Flux 0 or π in the extended Hubbard model on the two-leg ladder

Spin-½ electrons move on an infinite one-dimensional lattice with sites A and B in each cell. Each cell's bonds, with the far end's cell offset in brackets, are of two types:
  α (legs): A–A(1), B–B(1), with t = 1
  β (rungs): A–B, with t = 1.5
Each site has three bonds.

  H = Σ_bonds [−t T_ij + V n_i n_j] + Σ_sites U d_i,

with T_ij = Σ_σ (c†_iσ c_jσ + h.c.), n_i = n_i↑ + n_i↓ and d_i = n_i↑ n_i↓. Here V = 1 and U = 8. In a second model t has the opposite sign on A–A(1), in every cell. Which has the lower ground-state energy per site e, at n = 1/4, 1/2, 1, 5/4 and 3/2 electrons per site?

Bounds are rounded outwards (lower ones down, upper ones up), and a tiny safety margin can shift even round values. Gaps come from the printed numbers.

Only the product of signs around a ring matters. The mean diagonal element of the k-th power of the matrix −t_ij sums closed walks of k steps. For k = 2 to 6 it is 4.25, 0, 38.0625, 0 and 385.765625 in the first model, and 4.25, 0, 20.0625, 0 and 102.265625 in the second, so rings of four sites tell them apart.

Lower bounds come from Anderson's argument. In a symmetry-averaged state equivalent terms have equal means, so one cell of H − μ Σ n_i has the same mean as any cluster operator h with the same total coefficient for each type of term. That mean is at least the lowest level of h over all particle numbers. All sites are equivalent. In the second model the symmetries may change signs of c, so within a type a hopping on a reversed bond counts with a minus sign. The coefficients are optimized on the sites A0 A1 B1 A2, and then on A0 B0 A1 B1 A2 B2 A3 B3, there with T_ij and S_i·S_j allowed on further pairs (S_i the spin at i), in 7 s a point. Sites are named by position, so B1 is site B of cell 1. Upper bounds are from matrix-product states of bond dimension up to 56. The gap between the two is given relative to the energy that the upper bound gains over uncorrelated sites, filled at random so as to minimize just the on-site terms.

For the first model at n = 1, with sites numbered from 1 as listed, the coefficients on four sites, at μ = 7, round to
  h = −2(T_12 + T_24)/2 − 1.5 T_23 + 0.12(d_1 + d_4)/2 + 14.03 d_2 + 1.85 d_3 + 2(n_1 n_2 + n_2 n_4)/2 + n_2 n_3 − 2.06(n_1 + n_4)/2 − 10.01 n_2 − 1.93 n_3.
With 0, 1, 2, … electrons the lowest levels are about 0.00, −10.48, −12.72, −12.859, −12.859, −12.859, −12.72, −10.49, 0.00. The proved minimum gives e ≥ [−12.8595 + 7 × 2]/2 ≥ 0.570.

The table's other lower bounds, including all those on 8 sites, come from separate certificates that are not shown. Unless stated otherwise, what follows uses the better lower bound in each row.
n | model | lower bound, 4 sites | lower bound, 8 sites | upper bound | uncorrelated sites | gap
1/4 | first | −0.876 | −0.779 | −0.725 | 0.094 | 6.6%
1/4 | second | −0.876 | −0.587 | −0.542 | 0.094 | 7.1%
1/2 | first | −1.234 | −0.943 | −0.872 | 0.375 | 5.7%
1/2 | second | −1.234 | −0.824 | −0.776 | 0.375 | 4.2%
1 | first | 0.570 | 0.821 | 0.841 | 1.500 | 3.0%
1 | second | 0.570 | 0.667 | 0.684 | 1.500 | 2.1%
5/4 | first | 2.841 | 3.198 | 3.259 | 4.344 | 5.6%
5/4 | second | 2.841 | 3.135 | 3.224 | 4.344 | 7.9%
3/2 | first | 5.766 | 6.057 | 6.128 | 7.375 | 5.7%
3/2 | second | 5.766 | 6.176 | 6.224 | 7.375 | 4.2%

The second energy minus the first lies, at
  n = 1/4: between −0.587 + 0.725 = 0.138 and −0.542 + 0.779 = 0.237, so the first model is lower.
  n = 1/2: between −0.824 + 0.872 = 0.048 and −0.776 + 0.943 = 0.167, so the first model is lower.
  n = 1: between 0.667 − 0.841 = −0.174 and 0.684 − 0.821 = −0.137, so the second model is lower.
  n = 5/4: between 3.135 − 3.259 = −0.124 and 3.224 − 3.198 = 0.026, so these bounds do not decide. The trial energies differ by −0.035.
  n = 3/2: between 6.176 − 6.128 = 0.048 and 6.224 − 6.057 = 0.167, so the first model is lower.
The 4-site bound has no ring in it, so it cannot tell the models apart. By continuity the two energies cross between n = 1/2 and 1, and between n = 1 and 3/2.